Lowest level of a hexomino with free, attractive and hard walls

· · A B C
D E F · ·

In the union of these 6 unit squares, a particle has the energy ∫|∇ψ|² + ∮αψ², so that ∂ψ/∂n + αψ = 0 on the boundary. Here α = ∞ (hard, ψ = 0) along the left of D and the left of A; α = −2 along the bottom of DEF, the top of ABC and the bottom of BC; and α = 0 (free, or Neumann) on every other wall. Bound the lowest eigenvalue λ, in the continuum, and decide its sign. How does λ respond to a change of one wall?

Bounds are rounded outwards (lower ones down, upper ones up). Gaps come from the printed numbers.

Along a straight run of squares, the energy per unit probability is at least the lowest level of an interval with the same length and end coefficients.

direction | runs | length | α at the ends | level ≥
along x | ABC, DEF | 3 | 0, ∞ | 0.274
along y | AF | 2 | −2, −2 | −4.266
along y | B, C | 1 | −2, −2 | −5.757
along y | D, E | 1 | −2, 0 | −4.266

No square's two runs are cheaper than B's, so slicing gives λ ≥ −5.483.

From above, try a piecewise bilinear ψ with these corner values:

 ·  ·  0 10 16 19
 0  0  0  3 15 19
 0  1  1  1  ·  ·

Summed over A to F, ∫|∇ψ|² = (376 + 618 + 76 + 4 + 6 + 24)/6 = 184 and ∫ψ² = (556 + 4656 + 10750 + 4 + 12 + 66)/36 = 1337/3. The integral of ψ² is 898 where α = −2. So λ ≤ −4836/1337 ≤ −3.617.

Hersch's method gives each shared edge its own number p, and adds p∫ψ² over that edge to the energy on one side and −p∫ψ² on the other, which changes nothing in total. Each square then separates into intervals with these Robin coefficients at their ends (α at walls), and λ is at least the lowest square's level. The table gives each interval's two coefficients and its ground state, with rounded constants and coordinates measured within the square, and adds up the exact levels, each rounded down.

square | x ends: ground state | y ends: ground state | level ≥
A | (∞, −1.43): sinh(1.19x) | (2.19, −2): sinh(2.00y + 1.5) | −1.407 − 3.987 = −5.394
B | (1.43, −0.39): sin(0.597x + 0.40) | (−2, −2): cosh(2.40y − 1.2) | 0.355 − 5.757 = −5.402
C | (0.39, 0): cos(0.587(1−x)) | (−2, −2): cosh(2.40y − 1.2) | 0.344 − 5.757 = −5.413
D | (∞, −1.35): sinh(1.06x) | (−2, 0): cosh(2.07(1−y)) | −1.127 − 4.266 = −5.393
E | (1.35, −1.1): sinh(1.07x + 1.1) | (−2, 0): cosh(2.07(1−y)) | −1.147 − 4.266 = −5.413
F | (1.1, 0): cos(0.890(1−x)) | (−2, −2.19): cosh(2.49y − 1.1) | 0.792 − 6.188 = −5.396

Hence λ ≥ −5.413, set by C and E. Subdividing tightens this. Each row below uses the optimal p on its grid for the lower bound, and Rayleigh–Ritz with piecewise biquadratic functions for the upper one. The best trial state's kinetic energy is 2.59. Graded parts grow as 1:3:5:… from both ends.

parts per side | numbers p | functions | lower | upper | gap/kinetic energy | time
1 | 5 | 33 | −5.409 | −5.338 | 2.7% | 7 ms
2 equal | 34 | 115 | −5.378 | −5.351 | 1.0% | 20 ms
4 graded | 164 | 423 | −5.3659 | −5.3594 | 0.25% | 30 ms
8 graded | 712 | 1615 | −5.3623 | −5.3606 | 0.066% | 80 ms
16 graded | 2960 | 6303 | −5.36120 | −5.36079 | 0.016% | 0.4 s

The attraction pulls λ below zero, which the bilinear trial state is the first to prove.

With a single wall changed, the same two methods give these enclosures of λ, for seven of the eight walls.

wall | α | lower | upper
left of D | ∞ → 0 | −5.362 | −5.360
left of A | ∞ → 0 | −5.403 | −5.401
top of ABC | −2 → 0 | −3.846 | −3.841
top of DE | 0 → ∞ | −5.362 | −5.360
bottom of BC | −2 → 0 | −3.984 | −3.982
bottom of DEF | −2 → 0 | −5.361 | −5.359
right of F | 0 → ∞ | −5.336 | −5.328